Inner projections for two particles in a three-dimensional trap, with dipolar repulsion

Two particles in ℝ³ have H = ½(p₁² + p₂² + r₁² + r₂²) + V in oscillator units, with V = 2/r³ at distance r. E is the lowest level with relative angular momentum 0 (as for bosons) and an unexcited centre of mass.

Bounds are rounded outwards (lower ones down, upper ones up). Gaps come from the printed numbers.

Write the state as f(r) times the free exp(−r²/4). On f, H = 3 + K + V, and means ⟨…⟩ have the weight r² exp(−r²/2). Here Krᵏ = k rᵏ − k(k + 1) rᵏ⁻², so Kr = −2/r + r and Kr² = −6 + 2r². Its levels are 0, 2, 4, … ⟨Krᵏ⟩ = 0 and ⟨r⟩ = μ = 2√(2/π) ≈ 1.595769 give ⟨r⁻¹⟩ = (1/2)μ, ⟨r²⟩ = 3, ⟨r³⟩ = 4μ, ⟨r⁴⟩ = 15, ⟨r⁵⟩ = 24μ, ⟨r⁶⟩ = 105 and ⟨r⁷⟩ = 192μ.

Schwarz's inequality gives V ≥ |g⟩⟨g|/⟨g²/V⟩ for any g. Choosing g = (K − ε)f makes this weaker repulsion solvable: it lifts as many of K's levels above ε as the quadratic form G = ⟨fg⟩ + ⟨g²/V⟩ has negative directions. Try f = 1, with Kf = 0 and 1/V = r³/2:
⟨r³f²⟩ = ⟨r³⟩ = 4μ.
So G ≈ 3.1915ε² − ε, negative from 0 to 0.313. Hence E − 3 ≥ 0.313.

At ε = 0.824, one level must be lifted:
f = 1 − 4.6r + 0.19r²
g = 9.2/r − 1.964 − 0.8096r + 0.22344r²
⟨fg⟩ ≈ ⟨9.2/r − 44.284 + 9.9728r + 3.57444r² − 1.18165r³ + 0.0424536r⁴⟩ ≈ −17.212
⟨g²/V⟩ ≈ ⟨42.32r − 18.0688r² − 5.51967r³ + 3.6457r⁴ − 0.11111r⁵ − 0.180897r⁶ + 0.0249627r⁷⟩ ≈ 17.178.
G ≈ −0.034 < 0, so E − 3 ≥ 0.824. Bazley's projection on 1, 2, 4, 8 and 16 of K's eigenfunctions gives 0.313, 0.525, 0.713, 0.799 and 0.8238.

Building f from the first n of 1, r, r², …, with Rayleigh–Ritz in r, r², r³, …, encloses E − 3. Gaps are relative to V's shift of this level, about 0.828.
n | lower | upper | gap | time
2 | 0.800 | 0.856 | 6.8% | 8 ms
3 | 0.824 | 0.842 | 2.2% | 10 ms
4 | 0.8258 | 0.8332 | 0.89% | 10 ms
6 | 0.8265 | 0.8288 | 0.28% | 30 ms
8 | 0.82776 | 0.82844 | 0.082% | 30 ms
12 | 0.828347 | 0.828405 | 0.0070% | 70 ms
16 | 0.828362 | 0.828373 | 0.0013% | 0.099 s
24 | 0.82836573 | 0.82836643 | 8.5×10⁻⁵% | 0.23 s
So 3.82836573 ≤ E ≤ 3.82836643.